When does a Dirac level dive? Critical couplings of a Coulomb field with a conical cap in two dimensions

In the continuum in two dimensions (ħ = c = 1, unit mass), the radial Dirac equations are G′ + κG/r = (1 + E − V)F and F′ − κF/r = (1 − E + V)G. Here V = −ζf, with f = (2 − r/0.04)/0.04 for r < 0.04 and 1/r beyond. For κ = −1/2, 1/2 and −3/2, bound the ζ at which the lowest level reaches the lower continuum, E = −1. Errors are relative to that ζ.

Bounds are rounded outwards (lower ones down, upper ones up). Errors come from the printed numbers.

At E = −1, eliminating F leaves the form ∫[(G′ + κG/r)²/(ζf) + (2 − ζf)G²] dr, which is positive until the level dives. Completing the square with any y(r) gives ζ ≥ inf L, where L = (2 + y′ − 2κy/r)/((1 + y²)f). Setting the form to zero for a trial G, with averages in G², gives ζ ≤ (1 + √(1 + PK))/P, with P = ⟨f⟩ and K = ⟨(G′/G + κ/r)²/f⟩. From a simple start, and with coefficients from convex optimization, each step adds the term that does best and can be rounded and proved in interval arithmetic, with near ties going to the shorter formula. A few of the others, picked by rank, are compared with it, using unrounded and uncertified optima. The tables give L at a few radii, the lower bound's error, and the time to round and prove it. Errors are measured from the middle of a validated node count's interval.

Take κ = −1/2.
1. With y = 0.9, L = (2 + 0.9/r)/(1.81f) ≥ 0.54, tightest at r ≈ 0.038.
2. Adding ln(1 + 100r) removes 80% of the error. That gain would be 99.6% as large with 1/(0.05 + r) and 48% with r/(0.25 + r²). The constant drops out. With y = 0.45 ln(1 + 100r), y′ + y/r = 0.45 ln(1 + 100r)/r + 45/(1 + 100r) and L ≥ 0.761, tightest at r ≈ 0.038 and 0.27.
3. Adding r/(0.0004 + r²) removes 56% of the error. That gain would be 87% as large with r e^(−50r) and 1.2% with r e^(−20r). With y = 0.435 ln(1 + 100r) − 0.0055r/(0.0004 + r²), y′ + y/r = 0.435 ln(1 + 100r)/r + 43.5/(1 + 100r) − 27.5/(1 + 2500r²)² and L ≥ 0.791, tightest at r ≈ 0.032 and 0.29.
A node count gives 0.8147 < ζ < 0.8148.
step | L(0.006) | L(0.027) | L(0.082) | L(0.27) | L(1) | error | time
1 | 1.816 | 0.589 | 0.588 | 0.796 | 1.602 | 34% | 10 ms
2 | 1.353 | 0.806 | 0.783 | 0.761 | 0.851 | 6.6% | 30 ms
3 | 0.853 | 0.795 | 0.833 | 0.792 | 0.886 | 2.9% | 70 ms
G = √r e^(−7.4r) has P ≈ 12.2652 and K = ⟨7.4²/f⟩ ≈ 7.43181, so ζ ≤ 0.865 (6.2%). G = √r e^(−4.2√r) has P ≈ 9.04292 and K = ⟨(2.1/√r)²/f⟩ ≈ 4.67763, so ζ ≤ 0.839 (3.0%).

Take κ = 1/2.
1. With y = −0.9, L = (2 + 0.9/r)/(1.81f) ≥ 0.54, tightest at r ≈ 0.038.
2. Adding 1/√r removes 78% of the error. That gain would be 96% as large with r/(0.002 + r). With y = 0.6 − 0.336/√r, y′ − y/r = −0.6/r + 0.504/r^(3/2) and L ≥ 0.9, tightest at r ≈ 0.032 and 0.23.
3. Adding r/(0.0004 + r²) removes 58% of the error. That gain would be 90% as large with e^(−20r). With y = 0.98 − 0.61/√r + 0.049r/(0.0004 + r²), y′ − y/r = −0.98/r + 0.915/r^(3/2) − 0.098r²/(0.0004 + r²)² and L ≥ 0.96, tightest at r ≈ 0.039 and 0.25.
A node count gives 1.0030 < ζ < 1.0031.
step | L(0.005) | L(0.022) | L(0.062) | L(0.2) | L(0.9) | error | time
1 | 2.15 | 0.65 | 0.57 | 0.72 | 1.49 | 46% | 9 ms
2 | 1.53 | 0.94 | 0.99 | 0.91 | 1.63 | 10% | 40 ms
3 | 0.996 | 1.049 | 0.970 | 0.966 | 1.453 | 4.3% | 0.1 s
G = r^(3/2) e^(−14r) has P ≈ 9.20568 and K = ⟨(2/r − 14)²/f⟩ ≈ 10.0414, so ζ ≤ 1.16 (16%). G = r² e^(−12r^(1/3)) has P ≈ 6.18982 and K = ⟨(2.5/r − 4/r^(2/3))²/f⟩ ≈ 4.39570, so ζ ≤ 1.020 (1.7%).

Take κ = −3/2.
1. With y = 1, L = (2 + 3/r)/(2f) ≥ 1.53, tightest at r ≈ 0.039.
2. Adding 1/(0.05 + r) removes 78% of the error. That gain would be 93% as large with r/(0.0004 + r²). With y = 1.57 − 0.078/(0.05 + r), y′ + 3y/r = 4.71/r − 1.56(3 + 40r)/(r(1 + 20r)²) and L ≥ 1.71, tightest at r ≈ 0.036 and 0.24.
3. Adding r e^(−100r) removes 44% of the error. That gain would be 72% as large with r/(0.04 + r²). With y = 1.4 − 0.0605/(0.05 + r) − 51r e^(−100r), y′ + 3y/r = 4.2/r − 1.21(3 + 40r)/(r(1 + 20r)²) + 204(25r − 1)e^(−100r) and L ≥ 1.732, tightest at r ≈ 0.038 and 0.15.
A node count gives 1.7602 < ζ < 1.7603.
step | L(0.02) | L(0.039) | L(0.09) | L(0.22) | L(0.7) | error | time
1 | 2.03 | 1.54 | 1.59 | 1.72 | 2.20 | 13% | 10 ms
2 | 1.905 | 1.718 | 1.766 | 1.711 | 1.872 | 2.9% | 60 ms
3 | 1.863 | 1.733 | 1.738 | 1.742 | 1.982 | 1.6% | 0.1 s
G = r^(3/2) e^(−20r) has P ≈ 12.9053 and K = ⟨20²/f⟩ ≈ 40.0834, so ζ ≤ 1.842 (4.6%). G = r² e^(−14r^(1/3)) has P ≈ 9.52091 and K = ⟨(0.5/r − 14/(3r^(2/3)))²/f⟩ ≈ 26.3223, so ζ ≤ 1.772 (0.67%).

The local and trial bounds alone prove that κ = −1/2 dives before κ = 1/2, and prove that κ = 1/2 dives before κ = −3/2.